Casimir bounds for a Heisenberg magnet on an infinite decorated chain of five sites per cell

Site i has spin sᵢ and spin vector Sᵢ (ħ = 1). H is the sum of h over all shifts of the site numbers by multiples of 5. Enclose the ground-state energy per cell, e₀, for
  (a) h = S₁·S₂ + S₁·S₄ + 3S₁·S₅ + 3S₂·S₃ + 2S₂·S₅ + S₃·S₄ + 3S₃·S₉ + 3S₄·S₅, with all spins 1/2
  (b) h = 3S₁·S₂ + 4S₁·S₄ + 3S₁·S₅ + 2S₂·S₃ + 3S₂·S₅ + 3S₃·S₄ + 2S₃·S₉ + 4S₄·S₅, with spin 1/2 on sites 1 and 5; 1 on sites 2, 3 and 4
  (c) h = 3S₁·S₂ + 2S₁·S₄ − S₁·S₅ + 2S₂·S₃ + 2S₂·S₅ + 3S₃·S₄ − S₃·S₉ + 3S₄·S₅, with all spins 1/2

Bounds are rounded outwards (lower ones down, upper ones up). Percentages come from the rounded numbers as printed.

(a) Giving each term its own lowest eigenvalue, e₀ ≥ −51/4. Larger blocks can do better, and the addition of angular momenta solves some of them. Translates of a term count as the same term.

If the spins of two groups of sites add up to p ≥ q, the scalar product of their spin vectors is at least −q(p + 1). Allowing stars (a site with some of its neighbours), write h as the sum of the left sides in
  (1/2)S₁·(S₂ + S₄ + S₅) ≥ −(1/2)·(1/2)·(5/2) = −5/8
  (1/2)S₂·(S₁ + S₃ + S₅) ≥ −5/8
  2S₃·(S₂ + S₉) ≥ −2·(1/2)·2 = −2
  (1/2)S₃·(S₂ + S₄ + S₉) ≥ −5/8
  (1/2)S₉·(S₃ + S₆ + S₈ + S₁₀) ≥ −(1/2)·(1/2)·3 = −3/4
  S₅·(S₁ + S₄) ≥ −(1/2)·2 = −1
  (3/2)S₅·(S₁ + S₂ + S₄) ≥ −(3/2)·(1/2)·(5/2) = −15/8
The shared terms add up: 1/2 + 1/2 = 1 for S₁·S₂, S₁·S₄, S₃·S₄; 1/2 + 1 + 3/2 = 3 for S₁·S₅, S₄·S₅; 1/2 + 2 + 1/2 = 3 for S₂·S₃; 1/2 + 3/2 = 2 for S₂·S₅; 2 + 1/2 + 1/2 = 3 for S₃·S₉. So e₀ ≥ −15/2 = −7.5.

Over all pairs of a group with total spin S, Σ Sᵢ·Sⱼ = [S(S+1) − Σ sᵢ(sᵢ+1)]/2. Allowing fully connected groups, write h as the sum of the left sides in
  (1/2)S₂·(S₁ + S₃) ≥ −(1/2)·(1/2)·2 = −1/2
  2S₃·(S₂ + S₉) ≥ −2
  (1/2)S₃·(S₂ + S₄ + S₉) ≥ −5/8
  (1/2)S₉·(S₃ + S₈ + S₁₀) ≥ −5/8
  (3/2)S₅·(S₁ + S₂ + S₄) ≥ −15/8
  (1/2)[S₁·S₂ + S₁·S₅ + S₂·S₅] ≥ (1/2)(3/4 − 3·(3/4))/2 = −3/8
  S₁·S₄ + S₁·S₅ + S₄·S₅ ≥ (3/4 − 3·(3/4))/2 = −3/4
Here 1/2 + 1/2 = 1 for S₁·S₂, S₃·S₄; 1/2 + 2 + 1/2 = 3 for S₂·S₃; 2 + 1/2 + 1/2 = 3 for S₃·S₉; 1/2 + 3/2 + 1 = 3 for S₄·S₅; 3/2 + 1/2 + 1 = 3 for S₁·S₅; 3/2 + 1/2 = 2 for S₂·S₅. So e₀ ≥ −27/4 = −6.75. Allowing bipartite blocks (two groups with every bond between them) gains nothing.

For an upper bound, take the state, repeated every five sites, with
  S₂ + S₉ (spin 1) and S₃ coupled to spin 1/2 up, with scalar product −1 and ⟨S₂ᶻ⟩ = ⟨S₉ᶻ⟩ = 1/3, ⟨S₃ᶻ⟩ = −1/6
  the singlet S₁·S₅ = −3/4
In a group of sites at its largest spin p, Sᵢ acts as sᵢ/p times the group's spin, and an inner bond gives sᵢsⱼ. The moments follow from a rule: if spins p and q are coupled to total spin S with Sᶻ = S, the first has the mean z component [S(S+1) + p(p+1) − q(q+1)]/(2S + 2). A bond between separate factors of the state gives ⟨Sᵢᶻ⟩⟨Sⱼᶻ⟩. This gives ⟨h⟩ = 3·(−3/4) + 3·(−1/2) + (−1/6)·(1/3) + 3·(−1/2) = −191/36 ≤ −5.3055.

Hence −6.75 ≤ e₀ ≤ −5.3055, a gap of 27% of the trial energy's depth below the spectrum's mean (at 0).

(b) Term by term, e₀ ≥ −121/4.

Allowing stars, write h as the sum of the left sides in
  (3/2)S₁·(S₂ + S₄ + S₅) ≥ −(3/2)·(1/2)·(7/2) = −21/8
  (3/2)S₂·(S₁ + S₃ + S₅) ≥ −(3/2)·1·3 = −9/2
  (1/2)S₃·(S₂ + S₄) ≥ −(1/2)·1·3 = −3/2
  (1/2)S₄·(S₁ + S₃ + S₅) ≥ −3/2
  2S₉·(S₃ + S₆ + S₈ + S₁₀) ≥ −2·1·4 = −8
  (3/2)S₅·(S₁ + S₂ + S₄) ≥ −21/8
Here 3/2 + 3/2 = 3 for S₁·S₂, S₁·S₅, S₂·S₅; 3/2 + 1/2 + 2 = 4 for S₁·S₄; 3/2 + 1/2 = 2 for S₂·S₃; 1/2 + 1/2 + 2 = 3 for S₃·S₄; 1/2 + 2 + 3/2 = 4 for S₄·S₅. So e₀ ≥ −83/4 = −20.75. Allowing fully connected groups gains nothing. Allowing bipartite blocks gains nothing.

For an upper bound, take the state, repeated every five sites, with
  S₂ + S₄ (spin 2) and S₁ + S₃ + S₅ (spin 2) coupled to spin 0, with scalar product −6
This gives ⟨h⟩ = 3·(−3/4) + 4·(−3/4) + 3·(1/4) + 2·(−3/2) + 3·(−3/4) + 3·(−3/2) + 4·(−3/4) = −69/4 = −17.25.

Hence −20.75 ≤ e₀ ≤ −17.25, a gap of 20% of the trial energy's depth below the spectrum's mean (at 0).

(c) Term by term, e₀ ≥ −47/4.

Allowing stars, write h as the sum of the left sides in
  −S₁·S₅ ≥ −1/4
  −S₃·S₉ ≥ −1/4
  S₁·S₂ ≥ −(1/2)·(3/2) = −3/4
  2S₂·(S₁ + S₃ + S₅) ≥ −2·(1/2)·(5/2) = −5/2
  S₄·(S₃ + S₅) ≥ −1
  2S₄·(S₁ + S₃ + S₅) ≥ −5/2
Here 1 + 2 = 3 for S₁·S₂, S₃·S₄, S₄·S₅. So e₀ ≥ −29/4 = −7.25. Allowing fully connected groups gains nothing. Allowing bipartite blocks gains nothing.

For an upper bound, take the state, repeated every ten sites, with
  S₁ + S₃ + S₅ (spin 3/2) and S₂ + S₄ (spin 1) coupled to spin 1/2 down, with scalar product −5/2 and ⟨S₁ᶻ⟩ = ⟨S₃ᶻ⟩ = ⟨S₅ᶻ⟩ = −5/18, ⟨S₂ᶻ⟩ = ⟨S₄ᶻ⟩ = 1/6
  S₆ + S₈ + S₁₀ (spin 3/2) and S₇ + S₉ (spin 1) coupled to spin 1/2 up, with scalar product −5/2 and ⟨S₆ᶻ⟩ = ⟨S₈ᶻ⟩ = ⟨S₁₀ᶻ⟩ = 5/18, ⟨S₇ᶻ⟩ = ⟨S₉ᶻ⟩ = −1/6
Two cells give e₀ ≤ [3·(−5/12) + 2·(−5/12) − 1/4 + 2·(−5/12) + 2·(−5/12) + 3·(−5/12) − (−5/18)·(−1/6) + 3·(−5/12) + 3·(−5/12) + 2·(−5/12) − 1/4 + 2·(−5/12) + 2·(−5/12) + 3·(−5/12) − (5/18)·(1/6) + 3·(−5/12)]/2 = −707/108 ≤ −6.5462.

Hence −7.25 ≤ e₀ ≤ −6.5462, a gap of 11% of the trial energy's depth below the spectrum's mean (at 0).